Planar squeezing of a spin 40: bounds from sums of squares

How closely can a spin have both S_x = 39.5 and S_y = 0? The mean of (S_x − 39.5)² + S_y² is that of H + 1560.25. On the 81 states of S = 40, with [S_x, S_y] = iS_z,
H = S_x² + S_y² − 79 S_x.
Bound the lowest eigenvalue E.

Bounds are rounded outwards (lower ones down, upper ones up). Gaps come from the printed numbers, unless stated otherwise.

A coherent state along the unit vector n has ⟨S_x²⟩ = 1580 n_x² + 20, so ⟨H⟩ = 1580 n_x² + 1580 n_y² − 3160 n_x + 40. At n = (1, 0, 0), E ≤ −1540.0. With m the projection on the unrounded best n, the states m = 39 and 38 lie 39.5 and 80.0 above m = 40, and |⟨40|H|38⟩| ≈ 28.1. Mixing m ≥ 38 gives E ≤ −1548.88, m ≥ 36 gives E ≤ −1551.91, m ≥ 32 gives E ≤ −1553.57 and m ≥ 24 gives E ≤ −1553.76.

Berezin–Lieb. H is an integral over coherent-state projectors, which resolve the identity, of a function found by S_x → 41 n_x and S_x² → 41·41.5 n_x² − 20.5. So E is at least that function's minimum on the sphere. The function is 1701.5 n_x² + 1701.5 n_y² − 3239 n_x − 41. Completing squares, E ≥ −41 − 1619.5²/1701.5 ≥ −1582.5.

Real squares. No multiple of the Casimir S_x² + S_y² + S_z² = 1640 is needed. Completing each square, E ≥ 0 − 39.5² ≥ −1560.3. Equality would need the sharp values S_x = 39.5 and S_y = 0, against ΔS_y ΔS_z ≥ |⟨S_x⟩|/2 = 19.75.

Complex squares are positive too, and bring in the commutators:
A = 1.02 S_x − 39.43, A†A = 1.0404 S_x² − 80.4372 S_x + 1554.7249,
B = 0.02 S_z − 0.14 iS_y, B†B = 0.0196 S_y² + 0.0004 S_z² − 0.0028 S_x.
With 0.02 times the Casimir,
H + 32.8 = 1.02 S_x² + 1.02 S_y² + 0.02 S_z² − 79 S_x = A†A/1.02 + B†B/0.02 + r S_y² − 39.43²/1.02,
where r = 1.02 − 0.14²/0.02 ≈ 0.040 > 0. So E ≥ −32.8 − 39.43²/1.02 ≥ −1557.05.

Diagonalization gives E ≤ −1553.7661, which is about 13.8 below the best coherent state's −1540.00. Gaps are shares of that 13.8. The ground state's unrounded moments give ⟨A†A/1.02⟩ ≈ 2.4, ⟨B†B/0.02⟩ ≈ 0.70 and ⟨r S_y²⟩ ≈ 0.18. The best sums of squares of polynomials of degree d in the spin give these bounds, beside the (uncertified) moments of their dual solutions. Each row has its own certificate, which isn't printed, so d = 1 can beat the rounded squares above.
d | operators | E ≥ | gap | ⟨S_x²⟩ | ⟨S_y²⟩ | ⟨S_z²⟩ | ⟨S_x⟩ | time
1 | 4 | −1556.9289 | 23% | 1496.57 | 2.66 | 140.77 | 38.69 | 30 ms
2 | 9 | −1553.7796 | 0.098% | 1546.40 | 4.51 | 89.08 | 39.30 | 70 ms
3 | 16 | −1553.7664 | 0.0022% | 1546.88 | 4.53 | 88.59 | 39.31 | 0.2 s
exact | – | −1553.7662 | – | 1546.89 | 4.53 | 88.58 | 39.31 | –

For other spins, with the linear terms multiplied by S/40, the energy, that scale and each method's gap are below. The row S = 40 uses the figures above, and the others unrounded ones.
S | E ≤ | scale | Berezin–Lieb | real squares | d = 1 | d = 2
10 | −95.0 | 2.53 | 365% | 98% | 47% | 0.052%
20 | −386.0 | 6.02 | 265% | 67% | 32% | 0.077%
40 | −1553.7 | 13.8 | 208% | 47% | 23% | 0.098%
80 | −6230.6 | 30.4 | 174% | 34% | 18% | 0.20%